Three charges, L = 1 with even parity: from a local energy fitted at a few configurations to a proof

Particles 1, 2 and 3 move with masses 1, 4 and 0.5 and charges −1, −1 and 2, and their centre of mass is at rest. The distances of 1 and 2 from 3 are a and b, and from each other u. Throughout, ∇² stands for Σ∇ᵢ²/mᵢ and ∇f·∇g for Σ∇ᵢf·∇ᵢg/mᵢ, summed over the moving particles. E is the lowest level with orbital angular momentum 1 and even parity. In units with ħ = 1, in which the Coulomb energy of unit charges at unit distance is 1,
  H = −∇²/2 + V, with V = −2/a − 2/b + 1/u.
A large variational calculation gives E ≈ −0.300491 (computed), and the continuum for this symmetry starts at −2/9 (the symmetry rules out s orbitals). The task is to prove a lower bound without a basis set.

The configurations are |a − b| ≤ u ≤ a + b. The cosines of the triangle's angles at 1, 2 and 3 are c₁ = (a² + u² − b²)/(2au), c₂ = (b² + u² − a²)/(2bu) and c = (a² + b² − u²)/(2ab). The Cartesian coordinates x₁, y₁, x₂, y₂ are measured from 3. The lowest state with angular momentum 0 about the z axis is unique and has no nodes beyond those that its symmetry forces, so it is χ times a function of a, b and u, where χ = x₁y₂ − y₁x₂. As ∇²χ = 0, ∇²(χf) = χΔf, where Δf = ∇²f + 2∇χ·∇f/χ. Then
  |∇a|² = 3, |∇b|² = 9/4, |∇u|² = 5/4, ∇a·∇b = 2c, ∇a·∇u = c₁, ∇b·∇u = c₂/4, Δa = 12/a, Δb = 9/b, Δu = 5/u.

The local energy of φ = χ exp(−S) is
  W = Hφ/φ = V + ΔS/2 − |∇S|²/2.
For any state ψ of this form, integration by parts gives ⟨ψ|H − W|ψ⟩ = ∫|∇ψ − ψ∇φ/φ|²/2 ≥ 0, so E ≥ inf W (Barta's inequality). Here S must be finite inside the region. It may have cusps, but no kink across a surface, which would add a delta function to W. It is easy to choose the coefficients that maximize the lowest W on a sample of configurations, but that proves nothing, since the optimum tends to push W down wherever it is not sampled. So minimize W numerically to find a counterexample, a simple configuration where W is lower, add it to the sample, and optimize again. The coefficients are rounded one at a time, optimizing the rest again. Rounding can lower W a little. The final bound is a round number just below inf W, and its gap to E comes from the printed numbers. Where W can diverge, the constraint is that its leading coefficient is not negative. Limits are for ε → 0⁺.

Take S = αa + βb + γu + δa²/(b + u) + η ln(20 + b), for which
  ∂S/∂a = α + 2δa/(b + u),
  ∂S/∂b = β + η/(20 + b) − δa²/(b + u)²,
  ∂S/∂u = γ − δa²/(b + u)²,
  ΔS = 12α/a + 9β/b + 5γ/u + 9η/(b(20 + b)) − 9η/(4(20 + b)²) + 30δ/(b + u) − 9δa²/(b(b + u)²) − 5δa²/(u(b + u)²) − 8δac/(b + u)² − 4δac₁/(b + u)² + 7δa²/(b + u)³ + δa²c₂/(b + u)³.
The last two terms of S were picked by scanning about 45 simple ones, with constants sized from the variational wave function. That scan already optimized S over all configurations, and proved E ≥ −0.354 with
  S = 0.39a − 0.03b + 0.1u − 0.16a²/(b + u) + 9 ln(20 + b).
Here the coefficients are found again from a sample, and the known optimum's gap to E sets how finely to round, and when to stop.

Begin with a sample of typical configurations, drawn at random from the variational wave function and moved to the nearest points of a coarse grid:
  a = 11, b = 3.5, u = 12.5 (107° apart as seen from 3): W ≈ −0.67325 + 0.54545α + 1.2857β + 0.2γ + 0.31521δ + 0.052674η − (1.2247α − 0.24389β + 0.3934γ + 1.6134δ − 0.010378η)² − (1.0322β + 0.15869γ − 0.5629δ + 0.043925η)² − (0.66712γ − 0.31532δ)²
  a = 7.5, b = 3.5, u = 6 (52° apart as seen from 3): W ≈ −0.6714 + 0.8α + 1.286β + 0.4167γ + 0.3878δ + 0.05267η − (1.225α + 0.5055β + 0.3629γ + 1.393δ + 0.02151η)² − (0.9325β − 0.2222γ − 0.4427δ + 0.03968η)² − (0.6663γ − 0.4153δ)²
  a = 7.5, b = 5, u = 7.5 (71° apart as seen from 3): W ≈ −0.5333 + 0.8α + 0.9β + 0.3333γ + 0.7229δ + 0.0342η − (1.225α + 0.2722β + 0.3175γ + 1.257δ + 0.01089η)² − (1.025β − 0.04366γ − 0.3533δ + 0.04101η)² − (0.7227γ − 0.2602δ)²
  a = 2, b = 3.5, u = 3.5 (73° apart as seen from 3): W ≈ −1.286 + 3α + 1.286β + 0.7143γ + 1.955δ + 0.05267η − (1.225α + 0.2333β + 0.1166γ + 0.6713δ + 0.009927η)² − (1.035β + 0.07479γ − 0.09057δ + 0.04403η)² − (0.7783γ − 0.06354δ)²
  a = 11, b = 6, u = 15 (121° apart as seen from 3): W ≈ −0.4485 + 0.5455α + 0.75β + 0.1667γ + 0.5181δ + 0.02718η − (1.225α − 0.4206β + 0.3835γ + 1.293δ − 0.01618η)² − (0.9737β + 0.2655γ − 0.34δ + 0.03745η)² − (0.6383γ − 0.1751δ)²
  a = 2.5, b = 5, u = 7.5 (in line on opposite sides of 3): W ≈ −1.067 + 2.4α + 0.9β + 0.3333γ + 1.195δ + 0.0342η − (1.225α − 0.8165β + 0.4082γ + 0.5062δ − 0.03266η)² − (0.677β + 0.677γ − 0.05416δ + 0.02708η)²
  a = 7.5, b = 7.5, u = 10 (84° apart as seen from 3): W ≈ −0.4333 + 0.8α + 0.6β + 0.25γ + 0.6977δ + 0.02033η − (1.225α + 0.09072β + 0.2722γ + 0.9831δ + 0.003299η)² − (1.057β + 0.05549γ − 0.2043δ + 0.03843η)² − (0.7402γ − 0.1359δ)²
The last was added because the fit to the others overshot the computed E by too much.

Round 1. The best coefficients for the sample are about η = −43, δ = −0.059, γ = 0.077, β = 2.05 and α = 0.301, and the lowest W in it is then −0.285. That is above the computed E, so W must be lower somewhere else.
A counterexample is a = 3, b = ε, u = 3 + ε (particle 2 at 3, in line on opposite sides of 3), where
  εW → 9β/2 − 9δ/2 + 9η/40 − 2.
With these coefficients that is −2.2, so W → −∞. Add it to the sample.

Round 2. The best coefficients for the sample are about η = −2.1, δ = −0.055, γ = 0.12, β = 0.495 and α = 0.28, and the lowest W in it is then −0.315.
A counterexample is a = ε, b = 3 + ε, u = 3 (particle 1 at 3, in line on the same side of 3), where
  εW → 6α − 2.
With these coefficients that is −0.32, so W → −∞. Add it to the sample.

Round 3. The best coefficients for the sample are about η = −5.7, δ = −0.12, γ = 0.091, β = 0.61 and α = 0.34, and the lowest W in it is then −0.317.
A counterexample is a = ε, b = ε, u = 2ε (both at 3, in line on opposite sides of 3), where
  εW → 6α + 9β/2 + 5γ/4 + 511δ/108 + 9η/40 − 7/2.
With these coefficients that is −0.45, so W → −∞. Add it to the sample.

Round 4. The best coefficients for the sample are about η = −1.9, δ = −0.073, γ = 0.11, β = 0.475 and α = 0.334, and the lowest W in it is then −0.327.
A counterexample is a = ε, b = 0.1ε, u = 1.1ε (both at 3, in line on opposite sides of 3), where
  εW → 6α + 45β + 25γ/11 − 9875δ/594 + 9η/4 − 232/11.
With these coefficients that is −0.52, so W → −∞. Add it to the sample.

Round 5. The best coefficients for the sample are about η = 0.32, δ = −0.08, γ = 0.1, β = 0.374 and α = 0.334, and the lowest W in it is then −0.327.
A counterexample is a = ε, b = 0.22ε, u = 1.22ε (both at 3, in line on opposite sides of 3), where
  εW tends to about 6α + 20.45β + 2.049γ + 1.868δ + 1.023η − 10.27.
With these coefficients that is −0.23, so W → −∞. Add it to the sample.

Round 6. The best coefficients for the sample are about η = 2.7, δ = −0.088, γ = 0.081, β = 0.27 and α = 0.334, and the lowest W in it is then −0.329.
A counterexample is a = ε, b = 0.4ε, u = 1.4ε (both at 3, in line on opposite sides of 3), where
  εW tends to about 6α + 11.25β + 1.786γ + 5.613δ + 0.5625η − 6.286.
With these coefficients that is −0.075, so W → −∞. Add it to the sample.

Round 7. The best coefficients for the sample are about η = 2.1, δ = −0.082, γ = 0.09, β = 0.303 and α = 0.334, and the lowest W in it is then −0.330.
A counterexample is a = 1, b = 11, u = 10 (in line on the same side of 3), where
  W ≈ −2.082 + 6α + 0.4091β + 0.25γ + 0.7087δ + 0.01203η − (1.225α + 0.8165β − 0.4082γ + 0.1157δ + 0.02634η)² − (0.677β + 0.677γ − 0.00307δ + 0.02184η)².
With these coefficients that is −0.505. Add it to the sample.

Round 8. The best coefficients for the sample are about η = 5.8, δ = −0.1, γ = 0.13, β = 0.11 and α = 0.355, and the lowest W in it is then −0.337.
A counterexample is a = 4007, b = 7, u = 4000 (in line on the same side of 3), where
  W ≈ −0.286 + 0.001497α + 0.6429β + 0.000625γ − 0.6405δ + 0.02227η − (1.225α + 0.8165β + 0.4082γ + 1.225δ + 0.03024η)² − (0.677β − 0.677γ + 0.02507η)².
With these coefficients that is −0.436. Add it to the sample.

Round 9. The best coefficients for the sample are about η = 9.5, δ = −0.14, γ = 0.096, β = −0.049 and α = 0.355, and the lowest W in it is then −0.341.
A counterexample is a = ε, b = 0.6ε, u = 1.6ε (both at 3, in line on opposite sides of 3), where
  εW tends to about 6α + 7.5β + 1.563γ + 5.735δ + 0.375η − 4.708.
With these coefficients that is −0.036, so W → −∞. Add it to the sample.

Round 10. The best coefficients for the sample are about η = 10, δ = −0.14, γ = 0.096, β = −0.068 and α = 0.354, and the lowest W in it is then −0.342.
A counterexample is a = 1, b = 6, u = 5 (in line on the same side of 3), where
  W ≈ −2.133 + 6α + 0.75β + 0.5γ + 1.34δ + 0.02718η − (1.225α + 0.8165β − 0.4082γ + 0.2193δ + 0.0314η)² − (0.677β + 0.677γ − 0.01119δ + 0.02604η)².
With these coefficients that is −0.394. Add it to the sample.

Round 11. The best coefficients for the sample are about η = 9.6, δ = −0.145, γ = 0.094, β = −0.054 and α = 0.367, and the lowest W in it is then −0.343.
A counterexample is a = 2, b = 8, u = 6 (in line on the same side of 3), where
  W ≈ −1.083 + 3α + 0.5625β + 0.4167γ + 1.037δ + 0.01865η − (1.225α + 0.8165β − 0.4082γ + 0.3416δ + 0.02916η)² − (0.677β + 0.677γ − 0.02763δ + 0.02418η)².
With these coefficients that is −0.371. Add it to the sample.

Round 12. The best coefficients for the sample are about η = 12, δ = −0.135, γ = 0.11, β = −0.179 and α = 0.359, and the lowest W in it is then −0.345.
A counterexample is a = 2000, b = 1/ε, u = 1/ε + 2000 (particle 2 far away, in line on opposite sides of 3), where
  W → −3α²/2 + 2αβ − αγ − 9β²/8 − βγ/4 − 5γ²/8 + 3α/1000 − 1/1000.
With these coefficients that is −0.400. Add it to the sample.

Round 13. The best coefficients for the sample are about η = 10.6, δ = −0.144, γ = 0.12, β = −0.11 and α = 0.3662, and the lowest W in it is then −0.345.
A counterexample is a = ε, b = 0.56ε, u = 1.56ε (both at 3, in line on opposite sides of 3), where
  εW tends to about 6α + 8.035714β + 1.602564γ + 5.795771δ + 0.4017857η − 4.930403.
With these coefficients that is −0.00049, so W → −∞. Add it to the sample.

Round 14. The best coefficients for the sample are about η = 10.6, δ = −0.144, γ = 0.12, β = −0.11 and α = 0.3663, and the lowest W in it is then −0.345.
A counterexample is a = 7.8, b = 3.2, u = 7.8 (78° apart as seen from 3), where
  W ≈ −0.7532 + 0.7692α + 1.406β + 0.3205γ + 0.4891δ + 0.05852η − (1.225α + 0.1675β + 0.3739γ + 1.465δ + 0.007219η)² − (1.047β − 0.03531γ − 0.5089δ + 0.04514η)² − (0.6957γ − 0.3498δ)².
With these coefficients that is −0.359. Add it to the sample.

Round 15. The best coefficients for the sample are about η = 7.6, δ = −0.17, γ = 0.1, β = 0.038 and α = 0.4, and the lowest W in it is then −0.349.
A counterexample is a = 3, b = 11, u = 8 (in line on the same side of 3), where
  W ≈ −0.7235 + 2α + 0.4091β + 0.3125γ + 0.7601δ + 0.01203η − (1.225α + 0.8165β − 0.4082γ + 0.3766δ + 0.02634η)² − (0.677β + 0.677γ − 0.03376δ + 0.02184η)².
With these coefficients that is −0.365. Add it to the sample.

Round 16. The best coefficients for the sample are about η = 9.6, δ = −0.16, γ = 0.11, β = −0.044 and α = 0.387, and the lowest W in it is then −0.350.
No configuration is much lower now. With S = 0.387a − 0.044b + 0.11u − 0.16a²/(b + u) + 9.6 ln(20 + b), the inequality W ≥ −0.357, with its denominators cleared, was verified rigorously for all configurations by Bernstein subdivision. That proves E ≥ −0.357, which leaves a gap of 0.057 to the computed E. This bound is worse than the −0.354 that the scan had already proved. Without rounding, the lowest W in the sample could reach −0.350 (computed). So no coefficients can give more than about that, and the rest of the gap needs more terms.